Casimir bounds for Mn₆Cu as a three-bladed propeller of triangles

Site 1 is Cu²⁺ (s = 1/2); sites 2…7 are Mn²⁺ (s = 5/2). H = Σ J Sᵢ·Sⱼ over 9 bonds (model values, cm⁻¹):
J = 30 on 1–2, 1–3, 1–4, 1–5, 1–6, 1–7
J = 1 on 2–3, 4–5, 6–7
Bound E₀, the lowest of its 93,312 energies, by splitting H into solvable pieces.

Bounds are rounded outwards (lower ones down, upper ones up). Gaps come from the printed bounds.

If H is a sum of pieces, E₀ is at least the sum of their lowest eigenvalues. S(A) sums the spins on the sites A, so S(A)² = Σ s(s+1) + 2Σ Sᵢ·Sⱼ. Two such spins of sizes a and b, coupled to c (written a ⊗ b → c), have S(A)·S(B) = [c(c+1) − a(a+1) − b(b+1)]/2. Images are under the 48 symmetries generated by (6 7), (4 5), (4 6)(5 7), (2 3) and (2 4)(3 5).

Minimizing each bond, E₀ ≥ −6×30×(1/2)×(5/2 + 1) − 3×(5/2)×(5/2 + 1) = −341.25. That would need S₁·S(2…7) = −6×1.75 = −10.5, below its minimum −8.

A star is a site with some of its neighbours. A linear program shares the couplings among stars:
  29.5 S₁·S(2…7) ≥ −29.5×(1/2)×(15 + 1) = −236
  0.5 S₂·S(1,3) ≥ −0.5×(5/2)×(3 + 1) = −5; likewise S₃·S(1,2), S₄·S(1,5), S₅·S(1,4), S₆·S(1,7) and S₇·S(1,6)
Pairs in several pieces get their full J: 29.5 + 0.5 = 30 on 1–2; 2×0.5 = 1 on 2–3 (and pairs equivalent by symmetry). So E₀ ≥ −236 − 6×5 = −266. No weights do better: ⟨Sᵢ·Sⱼ⟩ = −4/3 on 1–2, 1–3, 1–4, 1–5, 1–6, 1–7; −26/3 on 2–3, 4–5, 6–7 obeys all such inequalities at this energy. But it makes S(1,2,3)² = 18.25 + 2×(−2×4/3 − 26/3) = −53/12, below its minimum 0.75.

Adding triangles:
  29 S₁·S(2…7) ≥ −29×(1/2)×(15 + 1) = −232
  0.5 S(1,2,3)² ≥ 0.5×(1/2)×(3/2) = 0.375; likewise S(1,4,5)² and S(1,6,7)²
Pairs in several pieces get their full J: 29 + 1 = 30 on 1–2 (and pairs equivalent by symmetry). Subtract the squares' s(s+1) terms, 1.5×0.75 + 3×8.75 = 27.375. So E₀ ≥ −232 + 3×0.375 − 27.375 = −258.25.

S(A)², S(B)² and S(A)·S(B) commute, so mixed pieces are solvable too, bonded or not:
  30 S₁·S(2…7) + 0.5 S(2…7)² is least at 1/2 ⊗ 15 → 29/2: 30×(−8) + 0.5×240 = −120
  −S₂·S₄ ≥ −(5/2)×(5/2) = −6.25; likewise S₂·S₅, S₂·S₆, S₂·S₇, S₃·S₄, S₃·S₅, S₃·S₆, S₃·S₇, S₄·S₆, S₄·S₇, S₅·S₆ and S₅·S₇
Pairs in several pieces get their full J: 1 − 1 = 0 on 2–4 (and pairs equivalent by symmetry). Subtract the squares' s(s+1) terms, 3×8.75 = 26.25. So E₀ ≥ −120 − 12×6.25 − 26.25 = −221.25.

Any state's mean energy bounds E₀ from above. A collinear state with 2…7 down frustrates 2–3, 4–5, 6–7 and gives −6×37.5 + 3×6.25 = −206.25. In a coupled state Sᵢ acts as gᵢS(A) (projection theorem), with g = 1 at first. Joining A to B adds the energy K times the product S(A)·S(B), where K = Σ J gᵢgⱼ over the bonds between them:
  Align S(2…7) to 15: g = 1/6, inner bonds 3×1×6.25 = 18.75.
  S₁ with S(2…7), 1/2 ⊗ 15 → 29/2: product (224.75 − 0.75 − 240)/2 = −8, K = 6×30×(1/6) = 30, energy −240.
So E₀ ≤ 18.75 − 240 = −221.25, with S = 29/2.

method | certified E₀ | relative gap to −221.25
9 bonds | ≥ −341.25 | 54%
+ 63 stars | ≥ −266.00 | 20%
+ 3 triangles | ≥ −258.25 | 17%
13 pieces as above | ≥ −221.25 | 0
SDP, ⟨O†O⟩ ≥ 0 for O linear in the spins (3 moments, <0.1 s) | ≥ −434.87 | 96.6%
SDP, O quadratic (17 moments, <0.1 s) | ≥ −221.2501 | <0.001%
collinear | ≤ −206.25 | 6.8%
coupled | ≤ −221.25 | 0

The bounds meet: E₀ = −221.25 cm⁻¹ exactly, and the coupled state minimizes every piece of the last split at once.